Anderson's cluster bound for the Ising model in a tilted field on the infinite diamond lattice

Each site is bonded to its four nearest neighbours. With Pauli matrices, H = Σ J ZᵢZⱼ − Σ h Xᵢ − Σ b Zᵢ. Enclose the ground-state energy per site, e₀, for
  (a) J = −1; h = 5; b = 1
  (b) J = −1; h = 2; b = 2
  (c) J = −1; h = 2; b = 1

Bounds are rounded outwards (lower ones down, upper ones up). Percentages come from the rounded numbers as printed.

(a) The lattice contains a hexagon, with bonds 1–2, 1–6, 2–3, 3–4, 4–5, 5–6. Let K be the same model on this cluster, with J = −2; h = 5; b = 1. Its couplings total ΣJ = −12, Σh = 30, Σb = 6, which is what H has for 6 sites, counting half of each bond at a site. The lattice's symmetries reach every site and every bond, so all copies of K add up to a multiple of H. Hence e₀ is at least K's lowest level divided by that number of sites.

No off-diagonal element is positive, so by Perron–Frobenius some ground state is nonnegative and has every symmetry. Up to the site permutations (1 2 3 4 5 6) and (1 3)(4 6), the amplitudes (with their weights) are ψ₁ on ↑↑↑↑↑↑ (1), ψ₂ on ↓↑↑↑↑↑ (6), ψ₃ on ↓↓↑↑↑↑ (6), ψ₄ on ↓↑↓↑↑↑ (6), ψ₅ on ↓↑↑↓↑↑ (3), ψ₆ on ↓↓↓↑↑↑ (6), ψ₇ on ↓↓↑↓↑↑ (12), ψ₈ on ↓↑↓↑↓↑ (2), ψ₉ on ↓↓↓↓↑↑ (6), ψ₁₀ on ↓↓↓↑↓↑ (6), ψ₁₁ on ↓↓↑↓↓↑ (3), ψ₁₂ on ↓↓↓↓↓↑ (6), ψ₁₃ on ↓↓↓↓↓↓ (1). The weight w counts the configurations that share an amplitude. K is symmetric for the squared norm Σ wψ², and ⟨K⟩ = Σ wψ(Kψ)/Σ wψ². On the amplitudes, K acts as
  (Kψ)₁ = −18ψ₁ − 30ψ₂
  (Kψ)₂ = −5ψ₁ − 8ψ₂ − 10ψ₃ − 10ψ₄ − 5ψ₅
  (Kψ)₃ = −10ψ₂ − 6ψ₃ − 10ψ₆ − 10ψ₇
  (Kψ)₄ = −10ψ₂ + 2ψ₄ − 5ψ₆ − 10ψ₇ − 5ψ₈
  (Kψ)₅ = −10ψ₂ + 2ψ₅ − 20ψ₇
  (Kψ)₆ = −10ψ₃ − 5ψ₄ − 4ψ₆ − 10ψ₉ − 5ψ₁₀
  (Kψ)₇ = −5ψ₃ − 5ψ₄ − 5ψ₅ + 4ψ₇ − 5ψ₉ − 5ψ₁₀ − 5ψ₁₁
  (Kψ)₈ = −15ψ₄ + 12ψ₈ − 15ψ₁₀
  (Kψ)₉ = −10ψ₆ − 10ψ₇ − 2ψ₉ − 10ψ₁₂
  (Kψ)₁₀ = −5ψ₆ − 10ψ₇ − 5ψ₈ + 6ψ₁₀ − 10ψ₁₂
  (Kψ)₁₁ = −20ψ₇ + 6ψ₁₁ − 10ψ₁₂
  (Kψ)₁₂ = −10ψ₉ − 10ψ₁₀ − 5ψ₁₁ − 5ψ₁₃
  (Kψ)₁₃ = −30ψ₁₂ − 6ψ₁₃
For any positive ψ, the lowest level is a weighted average of the entry-by-entry ratios Kψ/ψ, as the overlap of ψ with that nonnegative ground state shows. So the least ratio is a lower bound (Barta). ψ = (89, 44, 31, 23, 22, 23, 16, 12, 17, 12, 12, 13, 15) gives Kψ = (−2922, −1447, −1016, −729, −716, −747, −521, −381, −554, −393, −378, −425, −480), so e₀ ≥ (−1447/44)/6 = −1447/264 ≥ −5.4811.

For an upper bound, give every site the unnormalized amplitudes (7, 4) on ↑, ↓, with ⟨Z⟩ = 33/65 and ⟨X⟩ = 56/65. With 2 bonds per site, e₀ ≤ −2·(33/65)·(33/65) − 5·(56/65) − 33/65 ≤ −5.3308.

Hence −5.4811 ≤ e₀ ≤ −5.3308, a gap of 2.8% of the trial energy's depth below the spectrum's mean (at 0).

(b) The lattice contains a hexagon, with bonds 1–2, 1–6, 2–3, 3–4, 4–5, 5–6. Let K be the same model on this cluster, with J = −1; h = 1; b = 1. Its couplings total ΣJ = −6, Σh = 6, Σb = 6, which is what H has for 3 sites.

Now
  (Kψ)₁ = −12ψ₁ − 6ψ₂
  (Kψ)₂ = −ψ₁ − 6ψ₂ − 2ψ₃ − 2ψ₄ − ψ₅
  (Kψ)₃ = −2ψ₂ − 4ψ₃ − 2ψ₆ − 2ψ₇
  (Kψ)₄ = −2ψ₂ − ψ₆ − 2ψ₇ − ψ₈
  (Kψ)₅ = −2ψ₂ − 4ψ₇
  (Kψ)₆ = −2ψ₃ − ψ₄ − 2ψ₆ − 2ψ₉ − ψ₁₀
  (Kψ)₇ = −ψ₃ − ψ₄ − ψ₅ + 2ψ₇ − ψ₉ − ψ₁₀ − ψ₁₁
  (Kψ)₈ = −3ψ₄ + 6ψ₈ − 3ψ₁₀
  (Kψ)₉ = −2ψ₆ − 2ψ₇ − 2ψ₁₂
  (Kψ)₁₀ = −ψ₆ − 2ψ₇ − ψ₈ + 4ψ₁₀ − 2ψ₁₂
  (Kψ)₁₁ = −4ψ₇ + 4ψ₁₁ − 2ψ₁₂
  (Kψ)₁₂ = −2ψ₉ − 2ψ₁₀ − ψ₁₁ + 2ψ₁₂ − ψ₁₃
  (Kψ)₁₃ = −6ψ₁₂
ψ = (65, 11, 3, 2, 2, 1, 1, 1, 1, 1, 1, 1, 1) gives Kψ = (−846, −143, −38, −26, −26, −13, −8, −3, −6, −2, −2, −4, −6), so e₀ ≥ (−846/65)/3 = −282/65 ≥ −4.3385.

For an upper bound, give every site the unnormalized amplitudes (6, 1) on ↑, ↓, with ⟨Z⟩ = 35/37 and ⟨X⟩ = 12/37. With 2 bonds per site, e₀ ≤ −2·(35/37)·(35/37) − 2·(12/37) − 2·(35/37) = −5928/1369 ≤ −4.3301.

Hence −4.3385 ≤ e₀ ≤ −4.3301, a gap of 0.19% of the trial energy's depth below the spectrum's mean (at 0).

(c) The lattice contains a star with four arms, with bonds 1–2, 1–3, 1–4, 1–5. Let K be the same model on this cluster, with J = −4; h = 8 on site 1 and 2 elsewhere; b = 4 on site 1 and 1 elsewhere. Its couplings total ΣJ = −16, Σh = 16, Σb = 8, which is what H has for 8 sites.

Up to the site permutations (2 3 4 5) and (2 3), the amplitudes (with their weights) are ψ₁ on ↑↑↑↑↑ (1), ψ₂ on ↓↑↑↑↑ (1), ψ₃ on ↑↓↑↑↑ (4), ψ₄ on ↓↓↑↑↑ (4), ψ₅ on ↑↓↓↑↑ (6), ψ₆ on ↓↓↓↑↑ (6), ψ₇ on ↑↓↓↓↑ (4), ψ₈ on ↓↓↓↓↑ (4), ψ₉ on ↑↓↓↓↓ (1), ψ₁₀ on ↓↓↓↓↓ (1). Now
  (Kψ)₁ = −24ψ₁ − 8ψ₂ − 8ψ₃
  (Kψ)₂ = −8ψ₁ + 16ψ₂ − 8ψ₄
  (Kψ)₃ = −2ψ₁ − 14ψ₃ − 8ψ₄ − 6ψ₅
  (Kψ)₄ = −2ψ₂ − 8ψ₃ + 10ψ₄ − 6ψ₆
  (Kψ)₅ = −4ψ₃ − 4ψ₅ − 8ψ₆ − 4ψ₇
  (Kψ)₆ = −4ψ₄ − 8ψ₅ + 4ψ₆ − 4ψ₈
  (Kψ)₇ = −6ψ₅ + 6ψ₇ − 8ψ₈ − 2ψ₉
  (Kψ)₈ = −6ψ₆ − 8ψ₇ − 2ψ₈ − 2ψ₁₀
  (Kψ)₉ = −8ψ₇ + 16ψ₉ − 8ψ₁₀
  (Kψ)₁₀ = −8ψ₈ − 8ψ₉ − 8ψ₁₀
ψ = (81, 16, 17, 5, 4, 2, 2, 2, 1, 2) gives Kψ = (−2208, −432, −464, −130, −108, −52, −30, −36, −16, −40), so e₀ ≥ (−464/17)/8 = −58/17 ≥ −3.4118.

For an upper bound, give every site the unnormalized amplitudes (5, 1) on ↑, ↓, with ⟨Z⟩ = 12/13 and ⟨X⟩ = 5/13. With 2 bonds per site, e₀ ≤ −2·(12/13)·(12/13) − 2·(5/13) − 12/13 = −574/169 ≤ −3.3964.

Hence −3.4118 ≤ e₀ ≤ −3.3964, a gap of 0.45% of the trial energy's depth below the spectrum's mean (at 0).